Slowest relaxation of a stirred mixture of 5 species

N particles react by
2A ⇌ A + B, k = 2 forward, 2 back
2A ⇌ B + C, k = 1 forward, 1 back
A + B ⇌ A + C, k = 1 forward, 1 back
A + D ⇌ C + E, k = 3 forward, 1 back
A + E ⇌ C + D, k = 1 forward, 3 back
A + E ⇌ C + E, k = 1 forward, 1 back
B + E ⇌ C + E, k = 2 forward, 2 back
D + E ⇌ 2E, k = 3 forward, 1 back
at rates k·nn′/N, or k·n(n − 1)/N for like reactants. Bound the master equation's least nonzero decay rate Δ, over all compositions, as N → ∞.

All bounds are rounded outwards (lower ones down, upper ones up). The percentage width comes from the printed bounds.

Write dp/dt = −Hp/N. Detailed balance holds at A:B:C:D:E = 1:1:1:1:3, so H is similar to a sum of positive terms hᵢⱼ, one for each pair of particles. It conserves n(D) + n(E). Two particles: H = [[6,−2,0,−1], [−4,3,−1,0], [0,−1,1,0], [−2,0,0,1]] on AA,AB,AC,BC; H = [[3,0,0,0,−1], [0,2,0,−3,−1], [0,0,2,0,−2], [0,−1,0,3,0], [−3,−1,−2,0,4]] on AD,AE,BE,CD,CE; H = [[3,−2], [−3,2]] on DE,EE; and H = 0 on any other pair. So a pair term has norm at most 7.952.

Upper bounds. The fractions obey a′ = −4a² + 2ab − 3ad − 2ae + 2bc + 3cd + 2ce, b′ = 3a² − 3ab + ac − bc − 2be + 2ce, c′ = a² + ab − ac + 3ad + 2ae − bc + 2be − 3cd − 4ce, d′ = −3ad + ae − 3cd + ce − 3de + e², e′ = 3ad − ae + 3cd − ce + 3de − e². Near an equilibrium, linear observables are eigenfunctions up to an error of order 1/√N, so each nonzero eigenvalue x of the linearized dynamics is at least Δ. Among the species present, its matrix is minus the Jacobian. For absent species it is instead minus the rate matrix of one such particle in that background, which counts as lost when a reaction leaves two of them. A search for equilibria with low x gave these examples. By composition A:B:C:D:E,
0:1:0:0:0 has [[3,0,0,0,0], [0,0,0,0,0], [0,0,1,0,0], [0,0,0,0,0], [0,0,0,0,2]], x²(x − 1)(x − 2)(x − 3) = 0, so Δ ≤ 1.
0:0:1:0:0 has [[1,0,0,0,0], [0,1,0,0,0], [0,0,0,0,0], [0,0,0,3,0], [0,0,0,0,4]], x(x − 1)²(x − 3)(x − 4) = 0, so Δ ≤ 1.
0:6:0:1:0 has [[21,0,0,0,0], [0,0,0,0,0], [0,0,9,0,0], [0,0,0,0,0], [0,0,0,0,15]]/7, x²(7x − 9)(7x − 15)(x − 3) = 0, so Δ ≤ 9/7.
0:0:0:1:3 has [[9,0,−9,0,0], [0,6,−6,0,0], [−9,−6,15,0,0], [0,0,0,9,−3], [0,0,0,−9,3]]/4, x²(x − 3)(8x² − 60x + 81) = 0, so Δ ≤ (15 − 3√7)/4 ≤ 1.766.
1:1:1:0:0 has [[6,−4,−2,0,0], [−4,4,0,0,0], [−2,0,2,0,0], [0,0,0,6,−2], [0,0,0,−6,2]]/3, x²(3x − 8)(3x² − 12x + 8) = 0, so Δ ≤ (6 − 2√3)/3 ≤ 0.8453.
6:6:6:1:3 has [[45,−24,−21,0,0], [−24,30,−6,0,0], [−21,−6,27,0,0], [0,0,0,45,−15], [0,0,0,−45,15]]/22, x²(11x − 30)(242x² − 1122x + 1161) = 0, so Δ ≤ (51 − 3√31)/22 ≤ 1.559.

Lower bounds. H² sums products of pair terms that coincide (≥ 0), share one particle (T) or are disjoint (R ≥ 0). If T + tR ≥ κH for n particles and some fixed t, averaging over the n-subsets of N particles gives T + tR(n − 3)/(N − 3) ≥ κH(N − 2)/(n − 2). For large N the left side is at most H², so Δ ≥ κ/(n − 2). For n = 3, κ is the least generalized eigenvalue away from the zero mode. On the classes of connected states on which H acts:
AAA,AAB,AAC,ABB,ABC,ACC,BBC,BCC: H = [[18,−4,0,0,−1,0,0,0], [−12,12,−2,−4,0,0,−2,0], [0,−2,8,0,−2,0,0,−2], [0,−4,0,6,−1,0,0,0], [−6,0,−4,−2,5,−2,0,0], [0,0,0,0,−1,2,0,0], [0,−2,0,0,0,0,2,0], [0,0,−2,0,0,0,0,2]], T = [[240,−84,8,18,−16,2,8,0], [−252,134,−32,−36,14,0,−14,4], [24,−32,30,12,−8,0,4,−6], [54,−36,12,18,−7,2,0,0], [−96,28,−16,−14,20,−6,0,0], [6,0,0,2,−3,2,0,0], [24,−14,4,0,0,0,2,0], [0,4,−6,0,0,0,0,2]], 27κ⁷ − 702κ⁶ + 5325κ⁵ − 14712κ⁴ + 8814κ³ + 20356κ² − 27868κ + 9240 = 0, κ = −1.273
the 11 states connected to AAD: κ = −0.8214
ADD,ADE,AEE,BDE,BEE,CDD,CDE,CEE: H = [[6,0,0,0,0,0,−1,0], [0,8,−2,0,0,−6,−1,−2], [0,−3,6,0,0,0,−3,−2], [0,0,0,5,−2,0,−2,0], [0,0,0,−3,6,0,0,−4], [0,−1,0,0,0,6,0,0], [−6,−1,−2,−2,0,0,10,−2], [0,−3,−2,0,−4,0,−3,10]], T = [[18,0,2,0,0,0,−9,2], [0,48,−14,0,4,−54,0,−16], [18,−21,26,6,4,18,−24,−8], [0,0,4,12,−12,0,−18,12], [0,6,4,−18,32,0,18,−40], [0,−9,2,0,0,18,0,2], [−54,0,−16,−18,12,0,72,−26], [18,−24,−8,18,−40,18,−39,74]], 38κ⁷ − 1034κ⁶ + 10837κ⁵ − 55572κ⁴ + 146241κ³ − 189684κ² + 101502κ − 9396 = 0, κ = 0.1153
DDE,DEE,EEE: H = [[6,−2,0], [−6,8,−6], [0,−6,6]], T = [[18,−18,12], [−54,72,−54], [36,−54,42]], (κ − 1)(κ − 9) = 0, κ = 1
That proves nothing.
For n = 4, t = 1, κ is the least generalized eigenvalue away from the zero mode. On the classes of connected states on which H acts:
the 13 states connected to AAAA: κ = −1.140
the 19 states connected to AAAD: κ = −0.4457
the 17 states connected to AADD: κ = 0.7283
the 11 states connected to ADDD: κ = 1.526
DDDE,DDEE,DEEE,EEEE: H = [[9,−2,0,0], [−9,14,−6,0], [0,−12,15,−12], [0,0,−9,12]], T + R = [[54,−36,12,0], [−162,216,−144,72], [108,−288,330,−264], [0,108,−198,192]], (κ − 10)(κ² − 25κ + 54) = 0, κ = (25 − √409)/2
That proves nothing.

Lower bounds on Δ as n grows. Knabe's version uses only the n-particle gap ε and the pair term's norm, and the other columns are κ/(n − 2):
n | largest matrix | gap ε of H ≥ | Knabe (ε − 7.952)/(n − 2) | t = 0 | t = 1 | t = 100 | seconds
3 | 11 | 1.421 | none | fails (≈ −1.3) | fails (≈ −1.3) | fails (≈ −1.3) | 0.02
4 | 19 | 1.998 | none | fails (≈ −0.65) | fails (≈ −0.57) | fails (≈ −0.28) | 0.03
5 | 29 | 2.579 | none | fails (≈ −0.37) | fails (≈ −0.23) | 0.226 | 0.06
7 | 62 | 3.862 | none | fails (≈ −0.088) | 0.154 | 0.674 | 0.1
10 | 143 | 6.234 | none | 0.119 | 0.440 | 0.827 | 0.4
15 | 395 | 10.8 | 0.219 | 0.196 | 0.623 | 0.8414 | 4

So 0.8414 ≤ Δ ≤ 0.8453, a width of 0.46% of the upper bound. A worst state (uncertified) at n = 15, t = 100 has mean composition 31:33:36:≈0:≈0%, against 33:33:33:0:0% (100% in all before rounding) for the best equilibrium above.